Density-matrix conditions for a 12-site piece of the triangular lattice in the Hubbard model

The sites, with one orbital each, lie on a triangular grid:

         1
   2   3   4   5
 6   7       8   9  10
      11          12

The 17 nearest-neighbour bonds are 2–3–4–5, 6–7, 8–9–10, 1–3, 1–4, 2–6, 2–7, 3–7, 4–8, 5–8, 5–9, 7–11, 9–12 and 10–12. The Hamiltonian is H = −t Σ hᵢⱼ + U Σ nᵢ↑nᵢ↓, where hᵢⱼ = Σσ (c†ᵢσ cⱼσ + h.c.) hops along a bond. Here t = −1 and U = 8, so energies are in units of |t|.

We bound E₀, the lowest energy of this finite lattice model with 10 electrons and any spin, by minimizing ⟨H⟩ under conditions that every two-electron density matrix obeys. The dual solutions are verified in interval arithmetic.

Bounds are rounded outwards (lower ones down, upper ones up). Gaps, gains and their percentages come from the printed numbers.

The one-electron levels are −2.111, −1.815, −1.332, −1 (three times), −0.559, 0.312, 0.902, 1.772, 2.671 and 3.160, so 10 free electrons leave an open shell, with four in the three orbitals at −1. The best determinant found, with Sᶻ = 1, gives E₀ ≤ −6.499 and a Lanczos vector of spin 1 over 627,264 determinants gives E₀ ≤ −7.836, a correlation energy of 1.337.

Averaged over spin rotations and the four permutations of the sites that preserve H, the one- and two-electron density matrices have 2967 distinct entries, which fix ⟨H⟩ and are tied by ⟨Σnᵢ⟩ = 10 and ⟨c†c(Σnᵢ − 10)⟩ = 0. Condition D asks for ⟨A†A⟩ ≥ 0 for every combination A of products cc, which gives blocks of 78 singlet and 66 triplet pairs. Alone, it lets all 45 electron pairs take the ground state of two electrons with the one-body terms divided by 9. That energy is at least −0.4334 for a singlet and −0.4362 for a triplet, so E₀ ≥ 45×(−0.4362) = −19.6290. This puts 5.00 electrons in one orbital.

Q does the same for c†c†, and G for c†c less a constant, with 144 charge and 144 spin operators. T1 and T2 ask for ⟨A†A + AA†⟩ ≥ 0 with A made of ccc or of c†cc, in which three-electron terms cancel. Here their terms lie on at most two sites or on one of the 25 connected triples. Symmetry splits the blocks further.

conditions | largest block | seconds | E₀ ≥ | gap/correlation energy
DQ | 57 | 6.9 | −11.710 | 290%
DG | 102 | 9.6 | −9.440 | 120%
DQG | 102 | 12 | −9.210 | 103%
DQG + T1 | 127 | 14 | −8.895 | 79%
DQG + T2 terms within a bond | 102 | 16 | −9.051 | 91%
DQG + T2 terms on any two sites | 286 | 28 | −8.765 | 69%
DQG + T1 + T2 | 391 | 46 | −8.427 | 44%

The optima found violate the missing conditions by these lowest eigenvalues, for A with a unit vector of coefficients over distinct products of spin orbitals.

optimum | Q (singlet, triplet) | G (charge, spin) | T1 (spin ½, 3/2) | T2 (spin ½, 3/2)
D | −4.0, −1.5 | −20, −5.0 | −3.8, −1.4 | −13, −3.0
DQ | imposed | −0.62, −0.71 | −0.14, −0.063 | −0.77, −0.72
DG | −0.083, −0.011 | imposed | −0.082, −0.0017 | −0.099, −0.060
DQG | imposed | imposed | −0.049, −0.0029 | −0.090, −0.054
DQG + T1 | imposed | imposed | imposed | −0.050, −0.049

A most violated T2 operator at the DQG optimum has 3%, 85% and 12% of its weight on one, two and three sites. Of the 0.783 that T1 and T2 gain together, T1 alone brings 40% and T2 within bonds 20%. Taking one block out of DQG lowers its unrounded bound by 2.571 for D's singlets, 0.514 for G's spin block, 0.230 for Q's singlets, 0.060 for G's charge block and 0.052 for D's triplets, and by under 0.001 for Q's triplets. Some of the uncertified optimal moments compare with the symmetry-averaged trial state's as follows.

moment | DQ | DQG | all five | trial state
⟨n₁⟩ | 0.842 | 0.858 | 0.857 | 0.855
⟨n₂⟩ | 0.830 | 0.829 | 0.820 | 0.831
⟨n₃⟩ | 0.802 | 0.800 | 0.800 | 0.800
⟨n₄⟩ | 0.824 | 0.806 | 0.823 | 0.832
⟨n₅⟩ | 0.835 | 0.832 | 0.830 | 0.829
⟨n₁↑n₁↓⟩ | 0.003 | 0.006 | 0.010 | 0.008
⟨n₂↑n₂↓⟩ | 0.006 | 0.011 | 0.018 | 0.024
⟨n₃↑n₃↓⟩ | 0.005 | 0.017 | 0.031 | 0.045
⟨n₄↑n₄↓⟩ | 0.007 | 0.019 | 0.031 | 0.030
⟨n₅↑n₅↓⟩ | 0.003 | 0.009 | 0.014 | 0.014
⟨h₁₃⟩ | −0.726 | −0.613 | −0.599 | −0.676
⟨h₁₄⟩ | −0.851 | −0.636 | −0.568 | −0.360
⟨h₂₃⟩ | −0.888 | −0.645 | −0.664 | −0.700
⟨h₂₆⟩ | −0.784 | −0.644 | −0.616 | −0.608
⟨h₂₇⟩ | −0.578 | −0.464 | −0.473 | −0.416
⟨S₁·S₃⟩ | −0.287 | −0.118 | −0.106 | −0.146
⟨S₁·S₄⟩ | −0.419 | −0.141 | −0.085 | 0.101
⟨S₂·S₃⟩ | −0.435 | −0.137 | −0.136 | −0.124
⟨S₂·S₆⟩ | −0.288 | −0.136 | −0.149 | −0.223
natural occupation 4 | 1.315 | 1.156 | 1.096 | 1.002
natural occupation 5 | 1.166 | 1.062 | 1.078 | 1.000
natural occupation 6 | 1.054 | 1.048 | 1.020 | 1.000
natural occupation 7 | 0.383 | 0.744 | 0.814 | 0.986

As the electron number N varies, the first three rungs give these lower bounds.

N | best determinant | trial spin | E₀ ≤ | DQ | DG | DQG | last gap/correlation energy
6 | −8.257 | 1 | −8.433 | −9.442 | −8.777 | −8.721 | 164%
7 | −8.816 | 3/2 | −9.098 | −10.363 | −9.525 | −9.431 | 118%
8 | −8.623 | 1 | −9.067 | −11.071 | −9.913 | −9.758 | 156%
9 | −7.795 | 1/2 | −8.849 | −11.574 | −9.932 | −9.716 | 82%
10 | −6.499 | 1 | −7.836 | −11.710 | −9.440 | −9.210 | 103%
11 | −4.904 | 1/2 | −6.293 | −11.236 | −8.176 | −7.981 | 122%
12 | −3.216 | 0 | −4.319 | −9.266 | −5.567 | −5.368 | 95%